Free energy of a three-state model with exclusions on the square lattice

Each site of the infinite square lattice is in one of the states a, b, c. Nearest neighbours may not form the pairs ac, bb or cc, in either order. The states have activities (1, 2, 3). Bound κ = lim Z^(1/N), where Z sums these weights on a rectangle of N sites with free boundaries. The free energy per site is −kT ln κ.

Bounds are rounded outwards (lower ones down, upper ones up), and the gaps between them come from the printed numbers.

Let λₙ and μₙ be the growth factors of Z per row on an open strip and on a cylinder, with rows of n sites. Building Z column by column instead uses a matrix S that is symmetric, because the weights are mirror symmetric. Rayleigh's principle for S, with half of a strip as trial vector, gives κ^(n−m) ≥ λₙ/λₘ for odd m < n, and tr Sⁿ gives κⁿ ≤ μₙ for even n (Calkin–Wilf).

Each growth factor is the top eigenvalue of a transfer matrix T. Rows equivalent under spatial symmetry form one class. Entry (i, j) sums the weights of all rows of class j that can follow one of class i. Rows that are forbidden, or that nothing can follow, are left out.

Strip of 1, on a, b, c: T = [1 2 0; 1 0 3; 0 2 0], so λ₁ = 3.
Strip of 2, on aa, ab, bc: T = [1 4 0; 1 2 6; 0 2 6] has the characteristic factor x³ − 9x² + 4x + 24, so λ₂ ≈ 8.1475. Closing it changes nothing, so μ₂ = λ₂.
Strip of 3, on aaa, aab, aba, abc, bab, bcb, cbc: T = [1 4 2 0 4 0 0; 1 2 2 6 0 0 0; 1 4 0 0 4 12 0; 0 2 0 0 4 12 0; 1 0 2 12 0 0 18; 0 0 2 12 0 0 18; 0 0 0 0 4 12 0] maps (2, 2, 5, 5, 7, 7, 5) to (48, 46, 122, 116, 162, 160, 112), so 112/5 ≤ λ₃ ≤ 122/5. Numerically, λ₃ ≈ 22.888.
Cylinder of 3, on aaa, aab: T = [1 6; 1 4], so μ₃ = (5 + √33)/2 ≈ 5.3723.
Strip of 4, on aaaa, aaab, aaba, aabc, abab, abcb, baab, babc, bcbc: T = [1 4 4 0 8 0 4 0 0; 1 2 4 6 4 0 0 12 0; 1 4 2 0 4 12 4 0 0; 0 2 0 0 4 12 4 0 0; 1 2 2 6 4 12 0 12 36; 0 0 2 6 4 12 0 12 36; 1 0 4 12 0 0 0 0 0; 0 2 0 0 4 12 0 12 36; 0 0 0 0 4 12 0 12 36] maps (22, 39, 37, 34, 132, 130, 9, 127, 126) to (1418, 2504, 2376, 2202, 8526, 8426, 578, 8226, 8148), so 2504/39 ≤ λ₄ ≤ 8426/130. Numerically, λ₄ ≈ 64.708.
Cylinder of 4, on aaaa, aaab, abab, abcb, bcbc: T = [1 8 8 0 0; 1 6 4 12 0; 1 4 4 24 36; 0 2 4 24 36; 0 0 4 24 36] maps (7, 12, 43, 43, 42) to (447, 767, 2771, 2740, 2716), so 2740/43 ≤ μ₄ ≤ 2716/42. Numerically, μ₄ ≈ 64.289.
Cylinder of 6, on aaaaaa, aaaaab, aaabab, aaabcb, aabaab, ababab, ababcb, abcbcb, bcbcbc: T = [1 12 24 0 12 16 0 0 0; 1 10 16 12 8 8 24 0 0; 1 8 12 24 4 8 48 72 0; 0 2 8 24 4 8 48 72 0; 1 8 8 24 8 0 0 0 0; 1 6 12 36 0 8 72 216 216; 0 2 8 24 0 8 72 216 216; 0 0 4 12 0 8 72 216 216; 0 0 0 0 0 8 72 216 216] maps (13, 22, 75, 74, 5, 284, 281, 279, 277) to (6681, 11377, 38733, 38288, 2605, 146309, 145020, 143788, 142600), so 6681/13 ≤ μ₆ ≤ 2605/5. Numerically, μ₆ ≈ 515.24.

Each eigenvalue lies between a Rayleigh quotient and the largest ratio (Tv)ᵢ/vᵢ of a positive vector (Collatz–Wielandt), and what follows uses those enclosures unrounded, or the exact values. The table takes the best m, and gives the least gap so far in ln κ over the estimated entropy, Δ ≈ 0.287 per site.
n | m | κ ≥ | κ ≤ | gap/Δ | time
2 | 1 | 2.7158 | 2.8544 | 17% | <0.01 s
3 | 1 | 2.7621 | – | 11% | <0.01 s
4 | 3 | 2.8271 | 2.8317 | 0.57% | <0.01 s
5 | 3 | 2.8288 | – | 0.36% | <0.01 s
6 | 5 | 2.83125 | 2.83141 | 0.020% | 0.01 s
7 | 5 | 2.831315 | – | 0.012% | <0.01 s
8 | 7 | 2.8313979 | 2.8314033 | 0.00066% | 0.04 s
9 | 7 | 2.8314001 | – | 0.00039% | 0.05 s
10 | 9 | 2.83140302 | 2.83140322 | 2.5×10⁻⁵% | 0.8 s
11 | 9 | 2.83140310 | – | 1.5×10⁻⁵% | 0.6 s
12 | 11 | 2.8314032097 | 2.8314032166 | 8.5×10⁻⁷% | 9 s

Parity matters here: μ₃^(1/3) = 1.751 is below κ. The trial vector may also weight the states a, b, c along each side of the strip: (1, 30, 1) lifts √(λ₃/λ₁) from 2.7621 to 2.8281, and (1, 30, 1) lifts √(λ₅/λ₃) from 2.828881 to 2.831322.

Altogether 1.0407724225 ≤ ln κ ≤ 1.0407724251. With all weights raised to the powers 1 ∓ 0.0002, μ₁₂ gives κ ≤ 2.8309761871 and κ ≤ 2.8318303254. As ln κ is convex in that power, chords to κ ≥ 2.8314032097 bound its slope, the mean log weight per site: 0.754139 ≤ ⟨ln w⟩ ≤ 0.754191. So the entropy has 0.286581 ≤ ln κ − ⟨ln w⟩ ≤ 0.286634.